A parabolic quantum dot with Rashba coupling and an exchange field

An electron in the continuum plane has H = ½π² + ½r² + (σ_xπ_y − σ_yπ_x) + σ_z, with π = p, Pauli matrices σ and ħ = m = e = 1. Enclose E, the second level with J = L_z + σ_z/2 = 3/2.

Bounds, including intermediate ones, are rounded outwards (lower ones down, upper ones up). Relative gaps and percentages come from the printed numbers.

With n₊ and n₋ circular quanta, L_z = n₊ − n₋ and the energy is 1 + n₊ + n₋ + σ_z. The coupling raises n₊ while turning ↑ to ↓, with the squared element (n₊ + 1), and raises n₋ while turning ↓ to ↑, with (n₋ + 1). The sector is a chain with energies aᵢ and bonds bᵢ from i to i + 1:
i | n₊, n₋, spin | aᵢ | bᵢ²
0 | 1, 0, ↑ | 3 | 2
1 | 2, 0, ↓ | 2 | 1
2 | 2, 1, ↑ | 5 | 3
3 | 3, 1, ↓ | 4 | 2
4 | 3, 2, ↑ | 7 | 4
5 | 4, 2, ↓ | 6 | 3
6 | 4, 3, ↑ | 9 | 5
7 | 5, 3, ↓ | 8 | 4
8 | 5, 4, ↑ | 11 | 6
9 | 6, 4, ↓ | 10 | 5
10 | 6, 5, ↑ | 13 | 7
11 | 7, 5, ↓ | 12 | 6

Cutting the chain gives upper bounds. For lower bounds, Cauchy–Schwarz trades each bond b of the tail for shifts −w and −b²/w of its two sites. If the tail then stays above ε, there are at most as many levels below ε as negative pivots dᵢ = aᵢ − ε − bᵢ²/dᵢ₊₁.

Keep 5 sites, with w alternating between 1.4 and 0.59 from b₄ on. Site 5 becomes 6 − 0.59 − 4/1.4 ≥ 2.55, and site 6 becomes 9 − 1.4 − 3/0.59 ≥ 2.51. Every two sites these rise by 1.3 and 0.31. At ε = 2.35:
  d₄ = 4.65 − 1.4 ≈ 3.25
  d₃ = 1.65 − 2/3.25 ≈ 1.03462
  d₂ = 2.65 − 3/1.03462 ≈ −0.2496
  d₁ = −0.35 + 1/0.2496 ≈ 3.66
  d₀ = 0.65 − 2/3.66 ≈ 0.10
With one negative pivot, E ≥ 2.35. The plain cut at ε = 2.48 has
  d₄ = 4.52
  d₃ = 1.52 − 2/4.52 ≈ 1.07752212
  d₂ = 2.52 − 3/1.07752212 ≈ −0.2641656
  d₁ = −0.48 + 1/0.2641656 ≈ 3.306
  d₀ = 0.52 − 2/3.306 ≈ −0.085
With two negative pivots, E ≤ 2.48.

Keep 10 sites, with w alternating between 0.51 and 0.77 from b₉ on. Site 10 becomes 13 − 0.77 − 5/0.51 ≥ 2.4260784, and site 11 becomes 12 − 0.51 − 7/0.77 ≥ 2.3990909. Every two sites these rise by 0.039 and 0.70. At ε = 2.3705086:
  d₉ = 7.6294914 − 0.51 ≈ 7.1194914
  d₈ = 8.6294914 − 6/7.1194914 ≈ 7.78673457
  d₇ = 5.6294914 − 4/7.78673457 ≈ 5.1157972495
  d₆ = 6.6294914 − 5/5.1157972495 ≈ 5.6521266304
  d₅ = 3.6294914 − 3/5.6521266304 ≈ 3.0987177291
  d₄ = 4.6294914 − 4/3.0987177291 ≈ 3.3386348749
  d₃ = 1.6294914 − 2/3.3386348749 ≈ 1.03044416215
  d₂ = 2.6294914 − 3/1.03044416215 ≈ −0.2818745043
  d₁ = −0.3705086 + 1/0.2818745043 ≈ 3.17716948
  d₀ = 0.6294914 − 2/3.17716948 ≈ 0.00000027
With one negative pivot, E ≥ 2.3705086. The plain cut at ε = 2.3705114 has
  d₉ = 7.6294886
  d₈ = 8.6294886 − 6/7.6294886 ≈ 7.8430663
  d₇ = 5.6294886 − 4/7.8430663 ≈ 5.119483986
  d₆ = 6.6294886 − 5/5.119483986 ≈ 5.6528276682
  d₅ = 3.6294886 − 3/5.6528276682 ≈ 3.09878075322
  d₄ = 4.6294886 − 4/3.09878075322 ≈ 3.33865832882
  d₃ = 1.6294886 − 2/3.33865832882 ≈ 1.03044557043
  d₂ = 2.6294886 − 3/1.03044557043 ≈ −0.2818733255
  d₁ = −0.3705114 + 1/0.2818733255 ≈ 3.17718152
  d₀ = 0.6294886 − 2/3.17718152 ≈ −0.00000014
With two negative pivots, E ≤ 2.3705114.

In exact arithmetic, with gaps relative to the oscillator energy 1:
sites | first w | lower | upper | relative gap | seconds
2 | 0.86 | 1.7 | 4.1 | 2.4 | 0.03
3 | 2.7 | 2.0 | 3.8 | 1.8 | 0.03
4 | 0.63 | 2.35 | 2.74 | 0.39 | 0.03
5 | 1.4 | 2.35 | 2.48 | 0.13 | 0.04
6 | 0.54 | 2.370 | 2.389 | 0.019 | 0.04
8 | 0.52 | 2.37050 | 2.37086 | 3.6e-4 | 0.04
10 | 0.51 | 2.3705086 | 2.3705114 | 2.8e-6 | 0.05
12 | 0.51 | 2.370508639 | 2.370508652 | 1.3e-8 | 0.05

The eigenstate's weights on sites 0 to 9 are about 0.07944, 0.01574, 0.19810, 0.55971, 0.10043, 0.04184, 0.00393, 7.5e-4, 5.0e-5 and 5.9e-6 (uncertified). They give ⟨σ_z⟩ ≈ −0.236. Second-order perturbation theory from site 0 gives 3 + 2/1 ≈ 5.000, which is above the best upper bound by 263% of 1.

The lowest level at six values of J:
J | without the coupling | lower | upper
3/2 | 2 | 0.78216 | 0.78217
1/2 | 1 | 0.13628 | 0.13629
−1/2 | 0 | −0.35251 | −0.35250
−3/2 | 1 | 0.36468 | 0.36469
−5/2 | 2 | 1.12069 | 1.12070
−7/2 | 3 | 1.90257 | 1.90258
Of these, J = −1/2 is the lowest.